Three-index conditions on a few orbitals: furazan (C₂H₂N₂O), (10e, 10o)

The model geometry is planar C2v, with these bond lengths in Å: C1–C2 1.42; C1–N2, C2–N1 1.30; each N–O 1.33; C1–H1, C2–H2 1.07. Angles: N2–C1–C2 108°, H1–C1–C2 130°. H is the Coulomb Hamiltonian of 10 electrons in the 10 natural orbitals of a ¹A₁ CASSCF/cc-pVDZ solution, with 13 inner orbitals (7 a₁, 1 b₁, 5 b₂) kept full. This finite model is defined by its integrals in double precision, and its lower bounds say nothing about the continuum.

Orbitals (C2v labels; main atomic weights):
1 (a₁): σ(C–C, C–H); C 2s 42%, C 2p 32%
2 (b₂): σ(C–H); H 1s 43%, C 2p 37%
3 (a₁): σ(C1–C2); C 2p 78%, H 1s 17%
4 (b₁): π(C–C, C–N); C 2p 74%, N 2p 22%
5 (a₂): π(C–N); N 2p 74%, C 2p 25%
6 (b₁): π*(C–N, N–O); N 2p 62%, C 2p 26%
7 (a₂): π*(C–C, C–N); C 2p 75%, N 2p 25%
8 (b₂): σ*(C–C, C–H); C 2s 48%, C 2p 27%
9 (a₁): σ*(C–H); H 1s 54%, C 2p 22%
10 (b₂): σ*(C–C, C–H); C 2p 61%, H 1s 32%

The determinant Φ with occupations |2222200000⟩ lies at −260.5650 hartree. E is H's lowest singlet eigenvalue, in millihartree (mEh) from there, and −E will be called the correlation energy. On which orbitals must T1 and T2′ be imposed to mend the DQG lower bound?

Energy bounds are rounded outwards (lower ones down, upper ones up). The gaps and percentages that follow come from the printed numbers.

⟨H⟩ is linear in the one- and two-electron density matrices (the moments), so its minimum under conditions that every state obeys is a lower bound, here certified in interval arithmetic. The minimizing moments are called the optimum. With annihilators a, occupations n = a†a and their total N, ⟨B†B⟩ ≥ 0 for any linear combination B of monomials aa (D), a†a† (Q) or a†a (G). For aaa (T1) or a†aa (T2), the three-electron terms cancel in ⟨B†B + BB†⟩ ≥ 0. T2′ is ⟨B†B + CC†⟩ ≥ 0, where C is of type a†aa and B adds single annihilators to it. The moments are spin-invariant, and obey the sum rules ⟨X(N − 10)⟩ = ⟨XS_z⟩ = 0 for X = 1 or a†a.

Full CI (4,936 ¹A₁ functions) gives a state Ψ with the leading weights |2222200000⟩ 0.889, |2222020000⟩ 0.033, |2221111000⟩ 0.030, |2220202000⟩ 0.0068, |2220220000⟩ 0.0044, |2222002000⟩ 0.0028 and occupations 1.984, 1.981, 1.980, 1.935, 1.890, 0.114, 0.063, 0.022, 0.018, 0.015. Ψ proves E ≤ −126.549 and is numerically exact, so a lower bound's gap to that is its own slack. DQG gives E ≥ −148.2 in 0.8 s, a gap of 21.651 mEh, or 17% of the correlation energy.

Restricted to k orbitals, T1 and T2′ are matrices with one row for each operator, or k(2k² − k + 1) spin-adapted rows. The DQG optimum, with (uncertified) occupations 1.978, 1.976, 1.977, 1.927, 1.881, 0.120, 0.074, 0.026, 0.022, 0.020, violates them by over 10⁻⁵ on 2 of the 45 pairs, 37 of the 120 triples and 151 of the 210 quadruples of orbitals. An eigenvalue is the least value of a condition's mean square over B with coefficients of norm 1. Each line below adds the conditions on one of the most violated sets to DQG, or on all sets of a size at once, as separate matrices.
orbitals | rows | lowest eigenvalue | E ≥ | DQG gap closed
{5,6} | 14 | −0.0075 | −147.9 | 1.4%
{2,6} | 14 | −0.0014 | −148.2 | 0%
{4,5,6} | 48 | −0.0083 | −147.7 | 2.3%
{5,6,7} | 48 | −0.0082 | −147.6 | 2.8%
{2,5,6} | 48 | −0.0076 | −147.9 | 1.4%
{4,5,6,7} | 116 | −0.012 | −145.79 | 11%
{2,4,5,6} | 116 | −0.0084 | −147.6 | 2.8%
{2,5,6,7} | 116 | −0.0084 | −147.6 | 2.8%
{1,4,5,6} | 116 | −0.0083 | −147.6 | 2.8%
all pairs | 630 | – | −147.9 | 1.4%
all triples | 5760 | – | −147.2 | 4.6%

Now grow the best of those quadruples, 4 [π(C–C, C–N)], 5 [π(C–N)], 6 [π*(C–N, N–O)] and 7 [π*(C–C, C–N)], by adding each time the orbital that exposes the lowest eigenvalue. The DQG optimum violates T1 on the set. Take B₁ = a₆↓a₅↑a₄↑ and B₂ = a₆↑a₅↓a₄↑ (braces are anticommutators).
rounded mean of | Ψ | DQG
{B₁†, B₁} = n₄↑n₅↑n₆↓ + (1−n₄↑)(1−n₅↑)(1−n₆↓) = 1 − n₄↑ − n₅↑ − n₆↓ + n₄↑n₅↑ + n₄↑n₆↓ + n₅↑n₆↓ | 0.004 | 0.002
{B₂†, B₂} = n₄↑n₅↓n₆↑ + (1−n₄↑)(1−n₅↓)(1−n₆↑) | 0.008 | 0.000
{B₁†, B₂} = [n₄↑ + (1−n₄↑)]a†₅↑a†₆↓a₆↑a₅↓ = a†₅↑a†₆↓a₆↑a₅↓ | 0.005 | 0.006
In the last column B₂ has a mean square of about zero, which by Cauchy–Schwarz leaves no room for such a cross term. For B = B₁ − B₂, ⟨B†B + BB†⟩ = 0.002 + 0.000 − 2×0.006 = −0.010, against 0.002 in Ψ.
The DQG optimum violates T2′ on the set. Take B₁ = a†₅↓a₅↑a₄↑ and B₂ = a†₆↓a₆↑a₄↑.
rounded mean of | Ψ | DQG
{B₁†, B₁} = n₄↑n₅↑(1−n₅↓) + (1−n₄↑)(1−n₅↑)n₅↓ = n₅↓ + n₄↑n₅↑ − n₄↑n₅↓ − n₅↑n₅↓ | 0.004 | 0.003
{B₂†, B₂} = n₄↑n₆↑(1−n₆↓) + (1−n₄↑)(1−n₆↑)n₆↓ | 0.008 | 0.001
{B₁†, B₂} = [n₄↑ + (1−n₄↑)]a†₅↑a†₆↓a₆↑a₅↓ = a†₅↑a†₆↓a₆↑a₅↓ | 0.005 | 0.006
In the last column the cross term's size exceeds the Cauchy–Schwarz limit √(0.003×0.001) = 0.002. For B = B₁ − B₂, ⟨B†B + BB†⟩ = 0.003 + 0.001 − 2×0.006 = −0.008, against 0.002 in Ψ. With 116 rows on {4,5,6,7} (1.0 s), E ≥ −145.79: 11% of the DQG gap is closed.

Adding orbital 1, 2, 3, 8, 9 or 10 would expose an eigenvalue of −0.0048, −0.0038, −0.0015, −0.0036, −0.0026 or −0.0017, so 1 [σ(C–C, C–H)] is next. The previous optimum violates T1 on the enlarged set. Take B₁ = a₇↑a₁↓a₁↑, B₂ = a₇↑a₄↓a₄↑ and B₃ = a₆↑a₅↓a₄↑, with {B₁†, B₃} = 0.
rounded mean of | Ψ | optimum
{B₁†, B₁} = n₁↑n₁↓n₇↑ + (1−n₁↑)(1−n₁↓)(1−n₇↑) = 1 − n₁↑ − n₁↓ − n₇↑ + n₁↑n₁↓ + n₁↑n₇↑ + n₁↓n₇↑ | 0.03123 | 0.02704
{B₂†, B₂} = n₄↑n₄↓n₇↑ + (1−n₄↑)(1−n₄↓)(1−n₇↑) | 0.00869 | 0.00760
{B₃†, B₃} = n₄↑n₅↓n₆↑ + (1−n₄↑)(1−n₅↓)(1−n₆↑) | 0.00790 | 0.00673
{B₁†, B₂} = [n₇↑ + (1−n₇↑)]a†₁↑a†₁↓a₄↓a₄↑ = a†₁↑a†₁↓a₄↓a₄↑ | 0.00212 | 0.00590
{B₂†, B₃} = [n₄↑ + (1−n₄↑)]a†₄↓a†₇↑a₆↑a₅↓ = a†₄↓a†₇↑a₆↑a₅↓ | 0.00738 | 0.00690
For B = B₁ − 4B₂ + 4B₃, the last column gives ⟨B†B + BB†⟩ = 0.02704 + 16×0.00760 + 16×0.00673 − 8×0.00590 − 32×0.00690 = −0.01168, against 0.04355 in Ψ.
The previous optimum violates T2′ on the enlarged set. Take B₁ = a†₇↓a₇↑a₄↑, B₂ = a†₆↓a₆↑a₄↑ and B₃ = a†₁↓a₄↑a₁↑.
rounded mean of | Ψ | optimum
{B₁†, B₁} = n₄↑n₇↑(1−n₇↓) + (1−n₄↑)(1−n₇↑)n₇↓ = n₇↓ + n₄↑n₇↑ − n₄↑n₇↓ − n₇↑n₇↓ | 0.02194 | 0.02132
{B₂†, B₂} = n₄↑n₆↑(1−n₆↓) + (1−n₄↑)(1−n₆↑)n₆↓ | 0.00825 | 0.00704
{B₃†, B₃} = n₁↑(1−n₁↓)n₄↑ + (1−n₁↑)n₁↓(1−n₄↑) | 0.00469 | 0.00292
{B₁†, B₂} = [n₄↑ + (1−n₄↑)]a†₆↓a†₇↑a₇↓a₆↑ = a†₆↓a†₇↑a₇↓a₆↑ | −0.01217 | −0.01183
{B₁†, B₃} = −[n₄↑ + (1−n₄↑)]a†₁↓a†₇↑a₇↓a₁↑ = −a†₁↓a†₇↑a₇↓a₁↑ | −0.00044 | −0.00195
{B₂†, B₃} = −[n₄↑ + (1−n₄↑)]a†₁↓a†₆↑a₆↓a₁↑ = −a†₁↓a†₆↑a₆↓a₁↑ | 0.00023 | −0.00019
For B = 3B₁ + 5B₂ + 2B₃, the last column gives ⟨B†B + BB†⟩ = 9×0.02132 + 25×0.00704 + 4×0.00292 − 30×0.01183 − 12×0.00195 − 20×0.00019 = −0.00254, against 0.05669 in Ψ. With 230 rows on {1,4,5,6,7} (1.1 s), E ≥ −145.44: 13% of the DQG gap is closed.

Adding orbital 2, 3, 8, 9 or 10 would expose an eigenvalue of −0.0062, −0.0047, −0.0059, −0.0034 or −0.0028, so 2 [σ(C–H)] is next. The previous optimum violates T1 on the enlarged set. Take B₁ = a₆↑a₄↑a₁↑, B₂ = a₆↑a₅↑a₂↑, B₃ = a₇↑a₄↑a₂↑ and B₄ = a₇↑a₅↑a₁↑.
rounded mean of | Ψ | optimum
{B₁†, B₁} = n₁↑n₄↑n₆↑ + (1−n₁↑)(1−n₄↑)(1−n₆↑) = 1 − n₁↑ − n₄↑ − n₆↑ + n₁↑n₄↑ + n₁↑n₆↑ + n₄↑n₆↑ | 0.03834 | 0.04104
{B₂†, B₂} = n₂↑n₅↑n₆↑ + (1−n₂↑)(1−n₅↑)(1−n₆↑) | 0.01551 | 0.01747
{B₃†, B₃} = n₂↑n₄↑n₇↑ + (1−n₂↑)(1−n₄↑)(1−n₇↑) | 0.01409 | 0.01144
{B₄†, B₄} = n₁↑n₅↑n₇↑ + (1−n₁↑)(1−n₅↑)(1−n₇↑) | 0.01437 | 0.01032
{B₁†, B₂} = [n₆↑ + (1−n₆↑)]a†₁↑a†₄↑a₅↑a₂↑ = a†₁↑a†₄↑a₅↑a₂↑ | 0.00001 | 0.00028
{B₁†, B₃} = [n₄↑ + (1−n₄↑)]a†₁↑a†₆↑a₇↑a₂↑ = a†₁↑a†₆↑a₇↑a₂↑ | 0.00035 | 0.00182
{B₁†, B₄} = [n₁↑ + (1−n₁↑)]a†₄↑a†₆↑a₇↑a₅↑ = a†₄↑a†₆↑a₇↑a₅↑ | 0.01617 | 0.01570
{B₂†, B₃} = [n₂↑ + (1−n₂↑)]a†₅↑a†₆↑a₇↑a₄↑ = a†₅↑a†₆↑a₇↑a₄↑ | 0.01236 | 0.01217
{B₂†, B₄} = [n₅↑ + (1−n₅↑)]a†₂↑a†₆↑a₇↑a₁↑ = a†₂↑a†₆↑a₇↑a₁↑ | 0.00043 | 0.00225
{B₃†, B₄} = [n₇↑ + (1−n₇↑)]a†₂↑a†₄↑a₅↑a₁↑ = a†₂↑a†₄↑a₅↑a₁↑ | −0.00002 | −0.00238
For B = B₁ + 2B₂ − 3B₃ − 3B₄, the last column gives ⟨B†B + BB†⟩ = 0.04104 + 4×0.01747 + 9×0.01144 + 9×0.01032 + 4×0.00028 − 6×0.00182 − 6×0.01570 − 12×0.01217 − 12×0.00225 − 18×0.00238 = −0.01312, against 0.10360 in Ψ.
The previous optimum violates T2′ on the enlarged set. Take B₁ = a†₇↓a₆↑a₅↑, B₂ = a†₂↓a₅↑a₁↑ and B₃ = a†₅↓a₅↑a₄↑.
rounded mean of | Ψ | optimum
{B₁†, B₁} = n₅↑n₆↑(1−n₇↓) + (1−n₅↑)(1−n₆↑)n₇↓ = n₇↓ + n₅↑n₆↑ − n₅↑n₇↓ − n₆↑n₇↓ | 0.0087 | 0.0078
{B₂†, B₂} = n₁↑(1−n₂↓)n₅↑ + (1−n₁↑)n₂↓(1−n₅↑) | 0.0070 | 0.0048
{B₃†, B₃} = n₄↑n₅↑(1−n₅↓) + (1−n₄↑)(1−n₅↑)n₅↓ | 0.0042 | 0.0046
{B₁†, B₂} = −[n₅↑ + (1−n₅↑)]a†₂↓a†₆↑a₇↓a₁↑ = −a†₂↓a†₆↑a₇↓a₁↑ | −0.0001 | −0.0023
{B₁†, B₃} = −[n₅↑ + (1−n₅↑)]a†₅↓a†₆↑a₇↓a₄↑ = −a†₅↓a†₆↑a₇↓a₄↑ | −0.0050 | −0.0051
{B₂†, B₃} = [n₅↑ + (1−n₅↑)]a†₁↑a†₅↓a₄↑a₂↓ = a†₁↑a†₅↓a₄↑a₂↓ | −0.0005 | −0.0029
For B = B₁ + B₂ + B₃, the last column gives ⟨B†B + BB†⟩ = 0.0078 + 0.0048 + 0.0046 − 2×0.0023 − 2×0.0051 − 2×0.0029 = −0.0034, against 0.0087 in Ψ. With 402 rows on {1,2,4,5,6,7} (1.4 s), E ≥ −143.54: 22% of the DQG gap is closed.

Adding orbital 3, 8, 9 or 10 would expose an eigenvalue of −0.0054, −0.0084, −0.0054 or −0.0023, so 8 [σ*(C–C, C–H)] is next. With 644 rows on {1,2,4,5,6,7,8} (2.2 s), E ≥ −141.25: 32% of the DQG gap is closed.

Adding orbital 3, 9 or 10 would expose an eigenvalue of −0.0052, −0.0087 or −0.0055, so 9 [σ*(C–H)] is next. With 968 rows on {1,2,4,5,6,7,8,9} (4.3 s), E ≥ −138.62: 44% of the DQG gap is closed.

Adding orbital 3 or 10 would expose an eigenvalue of −0.0064 or −0.0061, so 3 [σ(C1–C2)] is next. With 1,386 rows on {1,2,3,4,5,6,7,8,9} (9.3 s), E ≥ −134.30: 64% of the DQG gap is closed.

Orbital 10 [σ*(C–C, C–H)] comes last. With 1,910 rows on {1,2,3,4,5,6,7,8,9,10} (17 s), E ≥ −127.104: 97% of the DQG gap is closed, and 0.555 mEh (0.44% of the correlation energy) is left.

So 9 of the 10 orbitals, with 73% of the rows, bring 66% of what all 10 gain.